Ground state of 21 particles with the Coulomb repulsion 1/r on a sphere under gravity

21 identical classical particles lie on the sphere ρ² + z² = 1, each with the energy U = (1 + z) (ρ is the distance from the z axis). Each of the 210 pairs adds v = 1/r, with r the straight-line distance. Enclose the lowest energy E₀ over all configurations.

Bounds are rounded outwards (lower ones down, upper ones up). Gaps come from the printed bounds, and shares of the gap are rounded so that they add up.

The tangent in r² at r = 1.45 gives v ≥ 1.0344 − 0.16401r² (rounded outwards). All points lie in a ball of squared radius 1, so Σ_pairs r² ≤ 441, while U ≥ 0, and E₀ ≥ 144.8.

The best of 600 numerical descents (point group Cs), with its particles grouped by place on the meridian, and with distances and energies from the unrounded positions:
particles | ρ | z | azimuths φ (°) | nearest r | ΣU | Σv within
1 | 0.052 | 0.999 | 108 | 0.834 | 1.999 | 0
4 | 0.75 to 0.8 | 0.6 to 0.66 | 0 108 217 288 | 0.77 to 0.82 | 6.544 | 5.141
2 | 0.903 | 0.43 | 54 162 | 0.759 | 2.861 | 0.685
2 | 0.996 | 0.092 | 249 328 | 0.754 | 2.184 | 0.788
3 | 0.991 | −0.135 | 15 108 201 | 0.74 to 0.79 | 2.594 | 1.897
3 | 0.95 | −0.33 to −0.31 | 65 152 288 | 0.72 to 0.75 | 2.058 | 1.898
2 | 0.78 | −0.625 | 243 334 | 0.725 | 0.749 | 0.901
3 | 0.59 to 0.61 | −0.81 to −0.79 | 33 108 183 | 0.72 to 0.73 | 0.612 | 3.575
1 | 0.236 | −0.972 | 288 | 0.725 | 0.028 | 0
Pairs between rows add 153.441. The total, verified and rounded up, gives E₀ ≤ 187.96.

Let K(x, x′) = Σ_m K_m(s, s′) cos m(φ − φ′), s being the place on the meridian. If each K_m is a positive semidefinite form in a few functions of s, then Σ_ij K, with i = j included, is a sum of squares. Subtracting it and sharing the one-body terms among the pairs gives E₀ ≥ 210 min [v − 2K(x, x′) + W(x) + W(x′)] with W = [U − K(x, x)]/20. With functions adapted to the trial configuration above, a semidefinite program picks K at sampled positions, and the minimum is then bounded rigorously on small cells that cover all positions. Its dual, the relaxed optimum, is a pair distribution that no configuration need have. The table gives its (uncertified) particle count and mean z in zones cut midway between the rows above, omitting zones with under 0.01 and merging neighbours whose means nearly coincide. Gaps are relative to 21a|v′(a)| = 27.9, with a = 0.754 the median nearest distance.
functions for m = 0, 1, … | relaxed optimum | lower bound | gap | seconds
5 2 2 | 0.12 at 0.97, 4.29 at 0.75, 0.18 at 0.42, 9.14 at −0.01, 0.55 at −0.38, 1.82 at −0.64, 4.49 at −0.82, 0.41 at −0.94 | 176.0 | 43% | 4.1
6 3 3 2 1 | 1.1 at 0.93, 1.98 at 0.82, 6.7 at 0.29, 0.32 at −0.14, 6.38 at −0.39, 0.84 at −0.6, 2.37 at −0.86, 1.31 at −0.94 | 183.77 | 15% | 6.6
8 6 5 4 3 2 1 | 0.63 at 0.94, 3.2 at 0.76, 2.49 at 0.41, 4.14 at 0.11, 0.79 at −0.12, 3.33 at −0.34, 2.75 at −0.59, 2.76 at −0.8, 0.91 at −0.98 | 187.63 | 1.2% | 5.1
11 9 8 6 6 5 4 3 1 1 | 0.71 at 0.95, 3.65 at 0.71, 2.5 at 0.38, 2.85 at 0.11, 2.37 at −0.13, 2.79 at −0.37, 2.48 at −0.59, 2.62 at −0.81, 1.03 at −0.96 | 187.76 | 0.72% | 5.7
13 12 11 10 9 8 7 6 5 4 3 2 1 | 0.64 at 0.96, 3.67 at 0.72, 2.38 at 0.4, 3.1 at 0.12, 2.14 at −0.13, 2.89 at −0.36, 2.59 at −0.6, 2.53 at −0.81, 1.06 at −0.96 | 187.78 | 0.65% | 9.5

A harmonic costs nothing on a thin ring where its own sum vanishes. On the trial's largest row, the unrounded angles give Σ_ij cos m(φ − φ′) = 0.4, 0.16, 2.69, 6.62, 4, 7.22, 2.46, 0.11, 0.26, 15.97, 0.55, 0.22 for m = 1 to 12. Of the best kernel's gap of 0.18 (with shares from unrounded values), 50% is the trial's Σ_ij K, led by m = 2 (10%), m = 4 (9%), m = 0 (8%) and m = 3 (7%). Passing from sampled positions to whole cells loses 18%, and the rest is pairs above the minimum.

The number n of particles with z > cos(5π/16) ≈ 0.556 is 5 in the trial and 4.01 in the best kernel's relaxed optimum. Adding up the table's zones by their means would give 4.31, but the cut runs through a zone. Once n is fixed, pairs with two, one or no particles there can have separate minima. For n = 5 a new kernel gives 10 × 0.89419 + 80 × 0.89415 + 120 × 0.89409 ≥ 187.76. One more kernel is made for n = 0 to 4 together and one for n = 6 to 21 together (28 s in all), and each n takes the best bound from any kernel, the earlier ones included:
n | E, at least
0 to 8 | 187.78
9 to 10 | 187.79
11 | 187.80
12 | 187.81
13 | 187.82
14 to 15 | 187.83
16 | 187.84
17 | 187.85
18 | 187.86
19 | 187.87
20 to 21 | 187.88
No value of n is ruled out. In all, 187.78 ≤ E₀ ≤ 187.96, a gap of 0.65% against the tangent's 155%.